Solvable potentials from below for a well with exponential walls

(a) A particle on the line has H = −d²/dx² + V with V = 4e^(−2x) + (1/2)e^x + 4e^(2x) (ħ²/2m = 1). E₀ < E₁ < … are its levels. Bound the first levels from below, each by its own solvable potential, and enclose the spacing E₁ − E₀.
(b) As in (a), with V = 4e^(−2x) + 4e^x + 4e^(2x).

Bounds are rounded outwards (lower ones down, upper ones up). Percentages and bounds on E₁ − E₀ come from the rounded numbers as printed.

(a) Put y = e^(−x) > 0, so that y′ = −y and V = 4y² + 1/(2y) + 4/y².

By the min–max principle, V ≥ V₀ + C everywhere puts each level at least C above the matching level of V₀. The best V₀ can differ for each n.

Level n = 0. The Morse potential V₀ = 4y² − 10y has levels eₙ = −(2 − n)² for n < 2, and a continuum from 0. Since
  y²(V − V₀ − 57/4) = 10y³ − 57y²/4 + y/2 + 4 = (y − 1)²(10y + 7/4) + 4(y − 3/4)² ≥ 0
min–max gives E₀ ≥ −4 + 57/4 = 41/4.

Level n = 1. The Morse potential V₀ = 4y² − 14y has levels eₙ = −(3 − n)² for n < 3, and a continuum from 0. Since
  y²(V − V₀ − 89/5) = 14y³ − 89y²/5 + y/2 + 4 = (y − 5/6)²(14y + 83/15) + 17/108 ≥ 0
min–max gives E₁ ≥ −4 + 89/5 = 69/5.

Level n = 2. The Morse potential V₀ = 4y² − 18y has levels eₙ = −(4 − n)² for n < 4, and a continuum from 0. Since
  y²(V − V₀ − 21) = 18y³ − 21y² + y/2 + 4 = (y − 3/4)²(18y + 43/8) + (5/8)(y − 5/4)² ≥ 0
min–max gives E₂ ≥ −4 + 21 = 17.

Upper bounds. The eigenvalues of H on any two-dimensional subspace, its Ritz values, lie above E₀ and E₁ in turn. Take φ = y⁵ e^(−5y) and the orthogonal χ = (y − 1)φ. Matrix elements are taken as (g, Hh) = ∫(g′h′ + Vgh). Averaging over the normalized φ², ⟨yⁿ⁺¹⟩/⟨yⁿ⟩ = (n + 10)/10, so ⟨1/y²⟩ = 25/18, ⟨1/y⟩ = 10/9, ⟨y⟩ = 1, ⟨y²⟩ = 11/10, ⟨y³⟩ = 33/25 and ⟨y⁴⟩ = 429/250. Then
  (φ, Hφ) = ⟨29y² − 50y + 25 + 1/(2y) + 4/y²⟩ = 319/10 − 50 + 25 + 5/9 + 50/9 = 1171/90
  (φ, Hχ) = ⟨29y³ − 84y² + 80y − 49/2 + 7/(2y) − 4/y²⟩ = 957/25 − 462/5 + 80 − 49/2 + 35/9 − 50/9 = −43/150
  (χ, Hχ) = ⟨29y⁴ − 118y³ + 175y² − 219y/2 + 28 − 15/(2y) + 4/y²⟩ = 12441/250 − 3894/25 + 385/2 − 219/2 + 28 − 25/3 + 50/9 = 5009/2250
  ‖χ‖² = ⟨y² − 2y + 1⟩ = 11/10 − 2 + 1 = 1/10
The Ritz values solve (E − 1171/90)(E − 5009/225) = 1849/2250, so E₀ ≤ 5291/300 − √((4163/900)² + 1849/2250) < 13.0 and E₁ ≤ 5291/300 + √((4163/900)² + 1849/2250) < 22.4.

So 10.2 ≤ E₀ ≤ 13.0 and 13.8 ≤ E₁ ≤ 22.4, which gives 0.8 ≤ E₁ − E₀ ≤ 12.2. Numerically (not certified) the levels are 12.76, 21.72 and 31.49, so the lower bounds 10.2, 13.8 and 17.0 miss by 29%, 88% and 162% of the first spacing.

(b) Put y = e^(−x) > 0, so that y′ = −y and V = 4y² + 4/y + 4/y².

Level n = 0. The Morse potential V₀ = 4y² − 10y has levels eₙ = −(2 − n)² for n < 2, and a continuum from 0. Since
  y²(V − V₀ − 71/4) = 10y³ − 71y²/4 + 4y + 4 = 10y(y − 1)² + (9/4)(y − 4/3)² ≥ 0
min–max gives E₀ ≥ −4 + 71/4 = 55/4.

Level n = 1. The Morse potential V₀ = 4y² − 14y has levels eₙ = −(3 − n)² for n < 3, and a continuum from 0. Since
  y²(V − V₀ − 87/4) = 14y³ − 87y²/4 + 4y + 4 = 14y(y − 1)² + (25/4)(y − 4/5)² ≥ 0
min–max gives E₁ ≥ −4 + 87/4 = 71/4.

Level n = 2. The Morse potential V₀ = 4y² − 18y has levels eₙ = −(4 − n)² for n < 4, and a continuum from 0. Since
  y²(V − V₀ − 25) = 18y³ − 25y² + 4y + 4 = 18y(y − 5/6)² + 5(y − 17/20)² + 31/80 ≥ 0
min–max gives E₂ ≥ −4 + 25 = 21.

Upper bounds. Take φ = y⁵ e^(−9y/2) and the orthogonal χ = (y − 10/9)φ. Averaging over the normalized φ², ⟨yⁿ⁺¹⟩/⟨yⁿ⟩ = (n + 10)/9, so ⟨1/y²⟩ = 9/8, ⟨1/y⟩ = 1, ⟨y⟩ = 10/9, ⟨y²⟩ = 110/81, ⟨y³⟩ = 440/243 and ⟨y⁴⟩ = 5720/2187. Then
  (φ, Hφ) = ⟨97y²/4 − 45y + 25 + 4/y + 4/y²⟩ = 5335/162 − 50 + 25 + 4 + 9/2 = 1331/81
  (φ, Hχ) = ⟨97y³/4 − 688y²/9 + 80y − 214/9 − 4/(9y) − 40/(9y²)⟩ = 10670/243 − 75680/729 + 800/9 − 214/9 − 4/9 − 5 = −173/729
  (χ, Hχ) = ⟨97y⁴/4 − 971y³/9 + 14251y²/81 − 1064y/9 + 2104/81 − 320/(81y) + 400/(81y²)⟩ = 138710/2187 − 427240/2187 + 1567610/6561 − 10640/81 + 2104/81 − 320/81 + 50/9 = 21134/6561
  ‖χ‖² = ⟨y² − 20y/9 + 100/81⟩ = 110/81 − 200/81 + 100/81 = 10/81
The Ritz values solve (E − 1331/81)(E − 10567/405) = 29929/65610, so E₀ ≤ 8611/405 − √((652/135)² + 29929/65610) < 16.4 and E₁ ≤ 8611/405 + √((652/135)² + 29929/65610) < 26.2.

So 13.7 ≤ E₀ ≤ 16.4 and 17.7 ≤ E₁ ≤ 26.2, which gives 1.3 ≤ E₁ − E₀ ≤ 12.5. Numerically (not certified) the levels are 16.26, 25.61 and 35.73, so the lower bounds 13.7, 17.7 and 21.0 miss by 27%, 85% and 158% of the first spacing.